H₂⁺ at a bond length of 1 in a spheroidal cavity, lowest σu state: a two-sided bound from Temple's inequality, and the terms that raise the lower bound

An electron moves around two fixed nuclei on the z axis: A, of charge 1, at z = −0.5, and B, of charge 1, at z = 0.5. Its distances are a from A and b from B. A hard wall confines it to a + b ≤ 1.5. E is the lowest level with angular momentum 0 about the z axis that is odd in z. In atomic units, without the constant Coulomb energy between A and B,
  H = −∇²/2 + V, with V = −1/a − 1/b.
The task is to bound E from both sides, without a basis set. Proved bounds are rounded outwards at each step, starting from unrounded values. The window and the final percentages come from the printed energies, and a number after “at most” is rounded up.

Use the prolate spheroidal coordinates λ = a + b and μ = a − b, and let p = λ² − μ², so that 1 ≤ λ ≤ 3/2, −1 ≤ μ ≤ 1 and V = −4λ/p. The lowest state is unique and has no nodes beyond those that its symmetry forces, so it is χ times a function of λ and μ that is even in μ, where χ = z. As ∇²χ = 0, ∇²(χf) = χΔf, where Δf = ∇²f + 2∇χ·∇f/χ. Then
  |∇λ|² = 4(λ² − 1)/p, |∇μ|² = 4(1 − μ²)/p, ∇λ·∇μ = 0, Δλ = 16λ/p − 8/(λp), Δμ = 8/(μp) − 16μ/p.

Let E₁ be the next level among states of this form, or the start of their continuum if there is none. On these states (H − E)(H − E₁) ≥ 0, as no level lies between. For a trial state with mean ⟨H⟩ < E₁ and variance σ² = ⟨H²⟩ − ⟨H⟩², that gives
  ⟨H⟩ − σ²/(E₁ − ⟨H⟩) ≤ E ≤ ⟨H⟩ (Temple's inequality).
E₁ may be replaced by a proved lower bound that is still above ⟨H⟩, but not by a variational estimate, which is too high. So first bound E₁ from below.

Share the kinetic energy between K = −κ∇²/2 − 1/a − 1/b and L = −η²∇²/2, with κ + η² = 1.
Take K first, without the wall. In every state of this symmetry ⟨1/a⟩ = ⟨1/b⟩, so both nuclei may be put at A. Dropping the condition on parity can then only lower each level. The result is hydrogen-like, with levels −2/(κn²), and among all states with this angular momentum about the axis there is one with n = 1 below those with n = 2. So its two lowest levels are at least K₀ = −2/κ and K₁ = −1/(2κ).
Now take L. The spheroid lies inside a sphere of radius 0.75, which has lower levels. The kinetic energy's levels are η²j²/1.125, where for the two lowest of this symmetry j is the first zero of the Bessel function of order 3/2 (j² > 20.19) or 7/2 (j² > 48.83). So its two lowest levels are at least L₀ = 17.94η² and L₁ = 43.4η².
By Weyl's inequality, E₁ is at least K₁ + L₀ and at least K₀ + L₁. Scan η from 0 to 0.95 in steps of 0.05. Some of the results, including the best, are:
  η | K₁ + L₀ | K₀ + L₁
  0 | −0.5 | −2.0
  0.3 | 1.0 | 1.7
  0.6 | 5.6 | 12.4
  0.9 | 11.8 | 24.6
The best is η = 0.9, which proves E₁ ≥ 24.6.

So use E₁ ≥ 24.6. Now take ψ = χwP exp(−S), where w = 1.5 − λ vanishes on the wall. For any function g,
  H(χg exp(−S)) = χ(Wg + ∇S·∇g − Δg/2) exp(−S), with W = V + ΔS/2 − |∇S|²/2.
The variance is the mean square of Hψ/ψ − ⟨H⟩, the deviation of the local energy. Each round shows how much of it lies in a few regions, but chooses its term by scanning a fixed list of 14 terms for P and 3 for S, with S limited to three terms in all. A constant in a denominator is tried at two values, and the better is used. Terms are ranked by the lower bound that they give. The best term, one of the next four, the one with the lowest ⟨H⟩ and a few drawn at random are shortlisted and optimized more thoroughly, and the best of them is kept. A large variational calculation, which is no part of the proof, is done first to set the regions and the constants, to measure gains and to judge when to stop.
The tables below are only computed. Those of the shortlists use unrounded values, and leave out near-ties with the best. For each state that is kept, P is optimized again after S is rounded, and ⟨H⟩ and σ² are enclosed by quadrature with rigorous error bounds.

Start with S = λ and P = 1.
Then ⟨H⟩ ≈ 19.870 and σ² ≤ 133. Temple's correction is at most 133/4.72 ≤ 28.2, which proves −8.4 ≤ E ≤ 19.88.

Round 1. Of four regions, which may overlap, those with the most variance are:
  region | probability | share of σ² | mean deviation there
  min(a, b) < 0.12 | 14% | 57% | 15
  λ < 1.02 | 7% | 28% | within ±0.5
  λ > 1.3 | 11% | 20% | 8
With all the parameters optimized again for each shortlisted term:
  term | its coefficient | ⟨H⟩ | σ² | lower bound
  μ²/λ in P | −0.53 | 18.211 | 9.01 | 16.80
  μ² in S | 1.0 | 18.068 | 5.06 | 17.29
  1/(2 + λ + μ) + 1/(2 + λ − μ) in P | −1.1 | 18.585 | 21.9 | 14.94
Keep μ² in S. Rounded, S = 1.47λ + μ² and P = 1.
Then ⟨H⟩ ≈ 18.0615 and σ² ≤ 5.05. Temple's correction is at most 5.05/6.53 ≤ 0.774, which proves 17.287 ≤ E ≤ 18.062.

Round 2. Of four regions, which may overlap, those with the most variance are:
  region | probability | share of σ² | mean deviation there
  min(a, b) < 0.12 | 7% | 20% | 0.7
  λ < 1.02 | 9% | 22% | 2.4
  λ > 1.3 | 8% | 35% | 0.5
With all the parameters optimized again for each shortlisted term:
  term | its coefficient | ⟨H⟩ | σ² | lower bound
  μ² in P | −0.42 | 18.0479 | 4.02 | 17.434
  λ in P | −0.48 | 18.0238 | 0.659 | 17.924
  λ² in S | 0.80 | 18.0227 | 0.586 | 17.934
Keep λ² in S. Rounded, S = −0.6λ + 0.94μ² + 0.81λ² and P = 1.
Then ⟨H⟩ ≈ 18.02307 and σ² ≤ 0.592. Temple's correction is at most 0.592/6.57 ≤ 0.0902, which proves 17.9328 ≤ E ≤ 18.0231.

Round 3. Of four regions, which may overlap, those with the most variance are:
  region | probability | share of σ² | mean deviation there
  min(a, b) < 0.12 | 7% | 37% | within ±0.05
  λ < 1.02 | 9% | 24% | −0.4
  μ² < 0.075 | 8% | 16% | 1.1
With all the parameters optimized again for each shortlisted term:
  term | its coefficient | ⟨H⟩ | σ² | lower bound
  1/(0.5 + λ + μ) + 1/(0.5 + λ − μ) in P | −0.051 | 18.01913 | 0.385 | 17.9606
  λ in P | −0.41 | 18.02280 | 0.572 | 17.9358
  μ⁴ in P | −0.11 | 18.01525 | 0.0346 | 18.0100
  μ⁶ in P | −0.064 | 18.01541 | 0.0510 | 18.0077
Keep μ⁴ in P. Rounded, S = −0.47λ + 0.79μ² + 0.764λ² and P = 1 − 0.11μ⁴.
Then ⟨H⟩ ≈ 18.015243 and σ² ≤ 0.0349. Temple's correction is at most 0.0349/6.58 ≤ 0.00531, which proves 18.00993 ≤ E ≤ 18.01525.

Round 4. Of four regions, which may overlap, those with the most variance are:
  region | probability | share of σ² | mean deviation there
  min(a, b) < 0.12 | 7% | 22% | −0.01
  λ < 1.02 | 9% | 16% | −0.18
  λ > 1.3 | 8% | 50% | −0.24
With all the parameters optimized again for each shortlisted term:
  term | its coefficient | ⟨H⟩ | σ² | lower bound
  λ in P | no gain (meaning under about 1% of what is left to gain)
  μ² in P | −0.56 | 18.015236 | 0.0326 | 18.01028
  λμ² in P | no gain
  1/(0.5 + λ) in P | 0.59 | 18.015253 | 0.0287 | 18.01090
  1/λ² in P | 0.15 | 18.015231 | 0.0131 | 18.01324
Keep 1/λ² in P. Rounded, S = −1.1λ + 0.79μ² + 0.952λ² and P = 1 − 0.127μ⁴ + 0.153/λ².
Then ⟨H⟩ ≈ 18.015223 and σ² ≤ 0.0131. Temple's correction is at most 0.0131/6.58 ≤ 0.00200, which proves 18.01322 ≤ E ≤ 18.01523.

Round 5. Of four regions, which may overlap, those with the most variance are:
  region | probability | share of σ² | mean deviation there
  min(a, b) < 0.12 | 7% | 19% | −0.07
  λ < 1.02 | 9% | 17% | −0.09
  λ > 1.3 | 9% | 39% | −0.09
With all the parameters optimized again for each shortlisted term:
  term | its coefficient | ⟨H⟩ | σ² | lower bound
  1/(0.5 + λ + μ) + 1/(0.5 + λ − μ) in P | −0.030 | 18.015137 | 0.00299 | 18.01468
  λ in P | 0.36 | 18.015157 | 0.00660 | 18.01415
  μ⁶ in P | −0.030 | 18.015190 | 0.00800 | 18.01397
Keep 1/(0.5 + λ + μ) + 1/(0.5 + λ − μ) in P. Rounded, S = −1.56λ + 0.782μ² + 1.083λ² and P = 1 − 0.121μ⁴ + 0.342/λ² − 0.031(1/(0.5 + λ + μ) + 1/(0.5 + λ − μ)).
Then ⟨H⟩ ≈ 18.0151374 and σ² ≤ 0.00300. Temple's correction is at most 0.00300/6.58 ≤ 4.56×10⁻⁴, which proves 18.014681 ≤ E ≤ 18.015138.
Only five rounds were planned, so stop here.

The window is 4.6×10⁻⁴ wide. The large variational calculation gives E ≈ 18.015124 and E₁ ≤ 48.1 (computed). So 97% of the window lies below E, and a better bound on E₁ could cut Temple's correction by at most 79%.